Confining the equilibrium size of ¹E′ in two electrons on four charges 1/2 (centred triangle)

Two electrons move in the continuum around fixed point charges: X(2), X(3) and X(4) form an equilateral triangle, at a distance R from X(1) at its centre. In atomic units Ĥ = h₁ + h₂ + 1/r₁₂ + C/R, with h = −∇²/2 − (1/2)/r_X(1) − (1/2)/r_X(2) − (1/2)/r_X(3) − (1/2)/r_X(4). Here C/R is the centres' exact repulsion, so C is 3·(1/4)/1 + 3·(1/4)/1.732 ≈ 1.183. The point group is D3h, with X(1) at (0, 0, 0)R, X(2) at (1.00, 0, 0)R, X(3) at (−0.50, 0.87, 0)R and X(4) at (−0.50, −0.87, 0)R. E(R) is the lowest level in ¹E′ (transforming like x). Where is its minimum, with the shape held fixed?

Bounds are rounded outwards (lower ones down, upper ones up), C is rounded down in the bound for small R, and each chord's constant term comes from its rounded slope. Gaps and percentages come from the printed numbers, and the gaps are rounded up.

At each size, h is replaced by certified lower bounds on its levels, and 1/r₁₂ by the smaller (Q r₁₂ Q)⁻¹ on a set Q of orbital pairs. That is Bazley's lower bound on E, and it also gives a ρ below the next level. A normalized ψ of K correlated Gaussians gives the upper bound λ, with residual r = (Ĥ − λ)ψ. For a shift c that makes Ĥ + c positive, (Ĥ − E)(Ĥ − ρ)/(Ĥ + c) ≥ 0. This weighted form of Temple's inequality puts E within the gap μ(ρ + c)/(ρ − λ) of λ, for a certified μ ≥ ⟨r|(Ĥ + c)⁻¹|r⟩, rounded up far enough to cover the rounding of λ. An uncertified scan with a small basis locates the well and guides the choice of sizes. At R = 3.42, where ρ = −0.302 and c = 1.175:

K | λ | weighted gap
8 | −0.3489 | 0.00839·0.873/0.0469 ≤ 0.1562
16 | −0.3523 | 0.00233·0.873/0.0503 ≤ 0.0405
32 | −0.35321 | 0.000435·0.873/0.05121 ≤ 0.00742
64 | −0.35336 | 6.17×10⁻⁵·0.873/0.05136 ≤ 0.00105
128 | −0.353383 | 9.94×10⁻⁶·0.873/0.051383 ≤ 0.000169

The well's lowest upper bound is U = −0.353383, at R = 3.42. Other sizes, each with its own c, can do with fewer Gaussians where they lie well above that:

R | Bazley | ρ | K | λ | weighted gap | best lower bound L | seconds
0.7 | 0.2287 | 0.255 | 8 | 0.2360 | 0.00929·2.965/0.0190 ≤ 1.4498 | 0.2287 | 15
1.5 | −0.2706 | −0.233 | 8 | −0.2607 | 0.0108·1.689/0.0277 ≤ 0.6586 | −0.2706 | 17
2.5 | −0.3487 | −0.301 | 128 | −0.344547 | 7.32×10⁻⁶·1.216/0.043547 ≤ 0.000205 | −0.344752 | 69
3 | −0.3554 | −0.303 | 128 | −0.351959 | 7.78×10⁻⁶·1.093/0.048959 ≤ 0.000174 | −0.352133 | 63
3.22 | −0.3561 | −0.303 | 128 | −0.353092 | 6.05×10⁻⁶·1.06/0.050092 ≤ 0.000129 | −0.353221 | 63
3.42 | −0.3563 | −0.302 | 128 | −0.353383 | 9.94×10⁻⁶·0.873/0.051383 ≤ 0.000169 | −0.353552 | 60
3.63 | −0.3558 | −0.299 | 128 | −0.3531009 | 5.82×10⁻⁶·0.856/0.0541009 ≤ 0.0000921 | −0.3531930 | 68
3.9 | −0.3542 | −0.296 | 128 | −0.3520360 | 5.82×10⁻⁶·0.821/0.0560360 ≤ 0.0000853 | −0.3521213 | 64
4.7 | −0.3473 | −0.293 | 64 | −0.345865 | 3.89×10⁻⁵·0.776/0.052865 ≤ 0.000572 | −0.346437 | 29
7.5 | −0.3172 | −0.289 | 8 | −0.3138 | 0.00511·0.714/0.0248 ≤ 0.1472 | −0.3172 | 14
16 | −0.2778 | −0.278 | 8 | −0.2748 | no bound | −0.2778 | 14

Scaling lengths by R turns R²Ĥ into a kinetic energy plus R times a fixed potential, so R²E is concave and lies above its chords. Between sizes a and b, R²(E − U) is therefore at least its own chord less |U|(R − a)(b − R). Give each size with L > U the reach w = R√((L − U)/|U|), rounded down. By Cauchy–Schwarz, E stays above U between two sizes whose reaches add up to more than the step between them:

R | L − U | w | w + next w, against the step
0.7 | 0.582083 | 0.898 | 1.624 > 0.8
1.5 | 0.082783 | 0.726 | 1.116 > 1
2.5 | 0.008631 | 0.39 | 0.568 > 0.5
3 | 0.001250 | 0.178 | 0.2469 > 0.22
3.22 | 0.000162 | 0.0689 | —
3.42 | −0.000169 | no reach | —
3.63 | 0.0001900 | 0.0841 | 0.3171 > 0.27
3.9 | 0.0012617 | 0.233 | 0.891 > 0.8
4.7 | 0.006946 | 0.658 | 3.048 > 2.8
7.5 | 0.036183 | 2.39 | 9.78 > 8.5
16 | 0.075583 | 7.39 | —

For small R, uniting the centres and dropping the electrons' repulsion (1s², charge 2) gives E ≥ −4 + 1.183/R, which is at least −0.06 up to R = 0.3. Its reach there is 0.273, and 1.171 > 0.4 joins it to R = 0.7. Over R ≤ 16, then, E is lowest between R = 3.22 and 3.63 (±6.0%), which proves a local minimum. The chords there, rounded down to R²E ≥ 3.952142 − 2.364745R and 4.312169 − 2.470016R, keep E above −0.35374 and −0.35371, so that minimum is in [−0.35374, −0.353383]. Reaching R = 16 from there costs at least 0.075583. The minimum is between 0.103383 and 0.10374 below separated centres with one 1s electron on a charge 1/2 and one 1s electron on another charge 1/2 (−1/8 − 1/8 = −0.25), a depth known to ±0.17%. Other ways of breaking up, or of changing shape, may lie lower. Bazley's bounds alone first exceed U at R = 2.5 and 4.7, going outwards.